Two unequal rooms joined by one door

The hard box 0 < x < 7, 0 < y < 3 has a thin hard wall at x = 5, open for 1 < y < 2. Bound the lowest levels of the continuum −∇².

Bounds, including those on the lowest level's shift, are rounded outwards (lower ones down, upper ones up). Gaps, percentages and the shift come from the printed numbers.

Without the wall, the first levels are 58π²/441 = 1.298 and 85π²/441 = 1.902. With the door shut, the first is 34π²/225 = 1.491407. At energy E, the mode sin qy with q = mπ/3 has κ = √(q² − E), and with unit value at the wall and zero at both ends, its slope drops there by D = κ(coth 5κ + coth 2κ).

Weinstein's method lowers the levels by relaxing ψ = 0 on the wall to the single condition ∫gψ dy = 0. Take g = 1 on (0, 0.75), 4 on (0.75, 1), 4 on (2, 2.25) and 1 on (2.25, 3), so that G = ∫g sin qy dy = [1 + 3 cos(3q/4) − 4 cos(q) + 4 cos(2q) − 3 cos(9q/4) − cos(3q)]/q. At E = 1.46:

m | κ | D | G | G²/D ≤
1 | 0.60281i | −4.470 | 2.142 | −1.026
3 | 2.900 | 5.800 | 1.833 | 0.580
5 | 5.095 | 10.19 | −1.192 | 0.140
7 | 7.230 | 14.46 | 0.306 | 0.007
9 | 9.347 | 18.69 | 1.511 | 0.123
11 | 11.456 | 22.91 | −0.542 | 0.013
13 | 13.56 | 27.12 | −0.459 | 0.008
15 | 15.66 | 31.32 | 0.907 | 0.027
17 | 17.76 | 35.52 | 0.126 | 0.001
19 | 19.86 | 39.72 | −0.314 | 0.003

The modes that the table skips have G = 0. The later terms add at most 0.011, for a total of at most −0.113. A negative total means that the constraint removes the one level below E, so λ₁ ≥ 1.46. From above, let ψ solve −∇²ψ = Eψ in each room. Across the door it is piecewise linear, with 0 at the ends and 1 at 1.5. Its transform is F = [−2 sin(q) + 4 sin(3q/2) − 2 sin(2q)]/q². At E = 1.48:

m | κ | D | F | F²D ≤
1 | 0.619175i | −13.320 | 0.48868 | −3.180
3 | 2.8965 | 5.793 | −0.4053 | 0.952
5 | 5.0927 | 10.185 | 0.27226 | 0.755
7 | 7.229 | 14.46 | −0.1389 | 0.279
9 | 9.346 | 18.69 | 0.045 | 0.038
11 | 11.455 | 22.91 | −0.004 | 0.001
13 | 13.56 | 27.12 | 0.003 | 0.001
15 | 15.66 | 31.32 | −0.016 | 0.009
17 | 17.76 | 35.52 | 0.0236 | 0.020
19 | 19.86 | 39.72 | −0.019 | 0.015

The modes that the table skips have F = 0. The later terms add at most 0.021, for a total of at most −1.089. This has the sign of ∫|∇ψ|² − Eψ², so λ₁ ≤ 1.48. With several functions of each kind the sums become matrices, whose negative eigenvalues count the levels. The first row below starts afresh, with a constant g on each piece of wall and a single hat function in each door, and later rows subdivide these, most finely near the wall's tips.

functions g, ψ | λ₁ | λ₂ | λ₃ | λ₄ | λ₁'s gap/shift | time
2, 1 | 1.447 to 1.475 | 2.41 to 2.59 | 3.08 to 3.31 | 4.422 to 4.522 | 116% | 0.1 s
6, 3 | 1.4637 to 1.4705 | 2.521 to 2.566 | 3.194 to 3.262 | 4.472 to 4.502 | 28% | 0.1 s
12, 7 | 1.4663 to 1.4680 | 2.538 to 2.550 | 3.218 to 3.236 | 4.483 to 4.491 | 7.0% | 0.2 s
26, 17 | 1.46708 to 1.46722 | 2.543 to 2.545 | 3.226 to 3.228 | 4.486 to 4.487 | 0.58% | 0.3 s

The shift of λ₁ from the shut room is 0.02418 to 0.02433, and the table divides by the first. That is 13% of what removing the wall would give, with 33% of it open.